A donor in a parabolic well

The confinement has ω_z = 0.5. In effective atomic units and without spin, H = ½p² + 0.125z² − 1/r. Enclose E, the lowest level with L_z = m = 2 and even parity under z → −z, in the 3D continuum.

Bounds, including intermediate ones, are rounded outwards (lower ones down, upper ones up). Gaps and percentages come from the printed numbers.

Expanded, H = H₀ − 1/r with H₀ = ½p² + 0.125z². Its spectrum in the sector starts at E₀ = 0.5·0.5 = 0.25.

Dropping the harmonic terms leaves the Coulomb level n = 3, so E ≥ −1/18. Giving 0.27p² to the attraction puts its level n = 3 at −(1/18)/0.54. Then H₀ − 0.27p² starts at 0.25·√0.46 ≥ 0.16955. Together, E ≥ 0.06666. From above, the trial function r² e^(−λr) with nℓ = 3d has ⟨H⟩ = 0.5λ² − (1/3)λ + 0.25/λ², and λ = 0.94 gives E ≤ 0.41141.

To prove E ≥ ε, show that H − ε has no negative eigenvalue. For a share t of the kinetic energy, write H − ε = [t(p² + λ²)/2 − 1/r] + W. The bracket is diagonal in the Sturmians, which are Coulomb functions with the common exponent λ and ⟨1/r⟩ = 1. Its entries are tλn − 1, with n = radial nodes + ℓ + 1, so only the first few are negative. If W ≥ 0, then W ≥ WP(PWP)⁻¹PW for any projector P (Aronszajn), and with P on a few Sturmians that leaves a finite matrix. For one function φ, with w = ⟨s, Wφ⟩ on each Sturmian s, the determinant changes sign, so that one negative eigenvalue is lifted, if ⟨φ, Wφ⟩ + Σw²/(tλn − 1) < 0. Sturmians left out of a table have w = 0.

Take t = 0.23, λ = 1.1 and ε = 0.07. Then H₀ − 0.115p² starts at 0.25·√0.77 ≥ 0.21937. That is at least ε + tλ²/2 = 0.20915, so W ≥ 0. For the single Sturmian φ with nℓ = 3d,
  Wφ = [2.541/r − 0.675 + 0.125z²]φ.
The table has each operator's element between s and φ at λ = 1. By scaling, w is their sum with the weights −0.675/1.1 ≈ −0.6136364 and 0.125/1.1³ ≈ 0.09391435, plus 2.541 for s = φ.
s (nℓ) | overlap | z² | w | tλn − 1 | w²/(tλn − 1)
3d | 3 | 6 | 1.2636 | −0.241 | −6.6252
4d | −√6/2 | −3√6 | 0.061421 | 0.012 | 0.31438
5d | 0 | 6√21/7 | 0.36889 | 0.265 | 0.51351
5g | 0 | 30√7/7 | 1.0649 | 0.265 | 4.2793
6d | 0 | −3√14/14 | −0.075299 | 0.518 | 0.0109
6g | 0 | −3√70/7 | −0.33675 | 0.518 | 0.21892
The last column and ⟨φ, Wφ⟩ = 1.2636 add up to −0.025 < 0. That lifts the bracket's only negative entry, so E ≥ 0.07.

Now P takes all Sturmians with n ≤ N. The upper bound is Rayleigh–Ritz's in the same shells, with its own λ, and both are checked in interval arithmetic.
N | functions | λ | t | lower | upper | gap/binding | seconds, given λ
3 | 1 | 1.1 | 0.24 | 0.07 | 0.42 | 4.5 | 0.009
4 | 2 | 0.8 | 0.34 | 0.094 | 0.40 | 4.0 | 0.009
5 | 4 | 0.7 | 0.37 | 0.102 | 0.265 | 2.1 | 0.009
7 | 9 | 1.2 | 0.15 | 0.118 | 0.217 | 1.3 | 0.01
9 | 16 | 1.5 | 0.093 | 0.132 | 0.197 | 0.84 | 0.009
12 | 30 | 1.2 | 0.12 | 0.147 | 0.186 | 0.51 | 0.01
16 | 56 | 1.2 | 0.107 | 0.158 | 0.1772 | 0.25 | 0.02
22 | 110 | 1.5 | 0.065 | 0.1682 | 0.17383 | 0.073 | 0.03
30 | 210 | 1.5 | 0.062 | 0.17220 | 0.173147 | 0.012 | 0.08
42 | 420 | 2 | 0.036 | 0.173027 | 0.1730687 | 5.4e-4 | 0.3
53 | 676 | 2.5 | 0.023 | 0.1730636 | 0.1730664 | 3.6e-5 | 0.9
The binding energy obeys 0.0769336 ≤ E₀ − E ≤ 0.0769364, and relative gaps use its lower end. The earlier lower bounds fall short of the best upper one by 297% (free atom), 138% (shared kinetic energy) and 134% (one-function projection).

Keeping only the lowest angular momenta, at N = 30 and the same λ, with t searched afresh:
max ℓ | its weight in ψ at N = 53 (uncertified) | lower | upper
2 | 0.6018 | 0.06 | 0.39
4 | 0.2199 | 0.099 | 0.260
6 | 0.0972 | 0.117 | 0.216
8 | 0.0439 | 0.133 | 0.196
10 | 0.0200 | 0.143 | 0.186

The best Ritz function's moments (uncertified), with the first trial's in brackets, are ⟨1/r⟩ ≈ 0.149 (0.313), ⟨x² + y²⟩ ≈ 71.5 (13.6) and ⟨z²⟩ ≈ 0.990 (2.26).

Other levels, bounded the same way:
sector | level | lower | upper | level − E ≥ | ≤
m = 0, even in z | 1 | −0.411551 | −0.411550 | −0.584618 | −0.584613
m = 0, odd in z | 1 | 0.398166 | 0.398168 | 0.225099 | 0.225105
m = 1, even in z | 1 | 0.066330 | 0.066331 | −0.106737 | −0.106732

The sector's lowest level of H + gz² is concave in g, and its slope is the mean ⟨z²⟩. So the chords between lower bounds at ±g and E ≤ 0.1730664 enclose that mean.
g | lower at g | lower at −g | mean ≥ | ≤
0.04 | 0.2099694 | 0.1297110 | 0.92 | 1.09
0.004 | 0.1769943 | 0.1690704 | 0.981 | 0.999
0.0004 | 0.1734594 | 0.1726673 | 0.982 | 0.998